A donor in a prolate valley

The masses along x, y and z are 1, 1 and 5. In effective atomic units H = ½p_x² + ½p_y² + 0.1p_z² − 1/r. Enclose E, the second level with L_z = m = 1 and even parity under z → −z, in the 3D continuum.

Bounds are rounded outwards (lower ones down, upper ones up). Gaps and percentages come from the printed numbers.

Lowering every inverse mass to 0.2 leaves a Coulomb level with n = 3, so E ≥ −1/(2·0.2·3²) ≥ −0.27778.

To prove E ≥ ε, show that H − ε has at most one negative eigenvalue. For a share t of the kinetic energy, write H − ε = [t(p² + λ²)/2 − 1/r] + W. The bracket is diagonal in the Sturmians, which are Coulomb functions with the common exponent λ and ⟨1/r⟩ = 1. Its entries are tλn − 1, with n = radial nodes + ℓ + 1, so only the first few are negative. W is a sum of squares ‖Xψ‖². Projecting each Xψ on a few Sturmians can only lower it, and leaves a finite matrix (Bazley–Fox).

Take t = 0.2, λ = 0.96 and ε = −0.09217, so that W = 0.4(p_x² + p_y²) + 0.00001. Drop the last term, which is positive. Let c₁ to c₉ be ψ's coefficients on (nℓ) = 2p, 3p, 4p, 4f, 5p, 5f, 6p, 6f, 6h. The bracket is nonnegative on all others, and on these it gives
  −0.616c₁² − 0.424c₂² − 0.232c₃² − 0.232c₄² − 0.04c₅² − 0.04c₆² + 0.152c₇² + 0.152c₈² + 0.152c₉².
Projected on n ≤ 5, the term in p_x² + p_y² adds
  0.6080(c₁ + (9/19)c₂ − (2√10/95)c₃ + 0.3727c₄ − (√5/19)c₅ + (4√30/133)c₆ − (√35/95)c₇ + 0.06989c₈)²
  + 0.7276(c₂ + (√10/6)c₃ − (√15/126)c₄ − (√5/9)c₅ + (4√30/63)c₆ − (√35/45)c₇ + (4√15/105)c₈)²
  + 0.7680(c₃ − (√6/42)c₄ + (4√2/15)c₅ − (2√3/105)c₆ − (√14/15)c₇ + (4√6/35)c₈)²
  + 0.6802(c₄ + (5√2/62)c₆ − (7/62)c₈ + (5√14/31)c₉)²
  + 0.5734(c₅ − (√6/28)c₆ + (2√7/7)c₇ − (3√3/28)c₈)²
  + 0.2654(c₆ + (√2/3)c₈ − (√7/15)c₉)²
  + 0.1920(c₇)²
  + 0.1920(c₈)²
  + 0.1920(c₉)².
The sum has the diagonal −0.00800, 0.440, 0.741, 0.536, 0.696, 0.344, 0.734, 0.510, 0.600. Eliminating c₉ down to c₁ gives the pivots 0.600, 0.503, 0.689, 0.290, 0.451, 0.205, 0.314, −0.153, 0.039. With only one negative pivot, E ≥ −0.09217.

Now every square is projected on n ≤ N + 1 and ℓ ≤ max ℓ + 1. The upper bound is Rayleigh–Ritz's on n ≤ N, with its own λ, and both are checked in interval arithmetic.
N | max ℓ | functions | λ | t | lower | upper | gap/binding | seconds, given λ
3 | 2 | 2 | 1 | 0.19 | −0.111 | −0.066 | 0.57 | 0.09
4 | 3 | 4 | 0.95 | 0.2 | −0.092 | −0.0698 | 0.28 | 0.07
6 | 5 | 9 | 0.95 | 0.18 | −0.0817 | −0.0764 | 0.067 | 0.09
8 | 7 | 16 | 0.95 | 0.17 | −0.07944 | −0.07855 | 0.011 | 0.07
11 | 10 | 30 | 0.95 | 0.17 | −0.079032 | −0.078927 | 0.0013 | 0.08
15 | 11 | 54 | 0.95 | 0.17 | −0.0789927 | −0.0789799 | 1.6e-4 | 0.09
21 | 13 | 98 | 1.2 | 0.1 | −0.07898715 | −0.07898563 | 1.9e-5 | 0.1
29 | 16 | 168 | 1.5 | 0.07 | −0.078986495 | −0.07898630 | 2.5e-6 | 0.2
41 | 20 | 310 | 2 | 0.039 | −0.0789864101 | −0.0789864063 | 4.8e-8 | 0.4
The binding energy obeys 0.0789864063 ≤ −E ≤ 0.0789864101, and relative gaps use its lower end. The earlier lower bounds fall short of the best upper one by 252% (heaviest mass) and 17% (the worked projection).

At N = 21 and ε = −0.07898715, W = 0.45(p_x² + p_y²) + 0.05p_z² + 0.00698715. Without the term in p_x² + p_y², the bound is −0.49; without p_z², the bound is −0.095.

Keeping only the lowest angular momenta, at N = 21 and the same λ, with t searched afresh:
max ℓ | its weight in ψ at N = 41 (uncertified) | lower | upper
1 | 0.7802 | −0.109 | −0.066
3 | 0.1643 | −0.090 | −0.0743
5 | 0.0459 | −0.0808 | −0.0777
7 | 0.0082 | −0.07922 | −0.07875
9 | 0.0012 | −0.079017 | −0.078949

The best Ritz function's moments (uncertified) are ⟨1/r⟩ ≈ 0.158, ⟨x² + y²⟩ ≈ 63.1, ⟨z²⟩ ≈ 16.8, ⟨p_x² + p_y²⟩ ≈ 0.118 and ⟨p_z²⟩ ≈ 0.199.

Other levels, bounded the same way:
sector | level | lower | upper | level − E ≥ | ≤
m = 0, even in z | 1 | −0.791140 | −0.791084 | −0.712154 | −0.712097
m = 0, odd in z | 1 | −0.293309 | −0.293294 | −0.214323 | −0.214307
m = 1, odd in z | 1 | −0.098212 | −0.098209 | −0.019226 | −0.019222
m = 1, even in z | 1 | −0.161259 | −0.161257 | −0.082273 | −0.082270

Varying the mass along z:
mass along z | binding at least | at most
1.5 | 0.060246 | 0.060247
3.5 | 0.072369 | 0.072372
5 | 0.078986 | 0.078987
7 | 0.086093 | 0.086096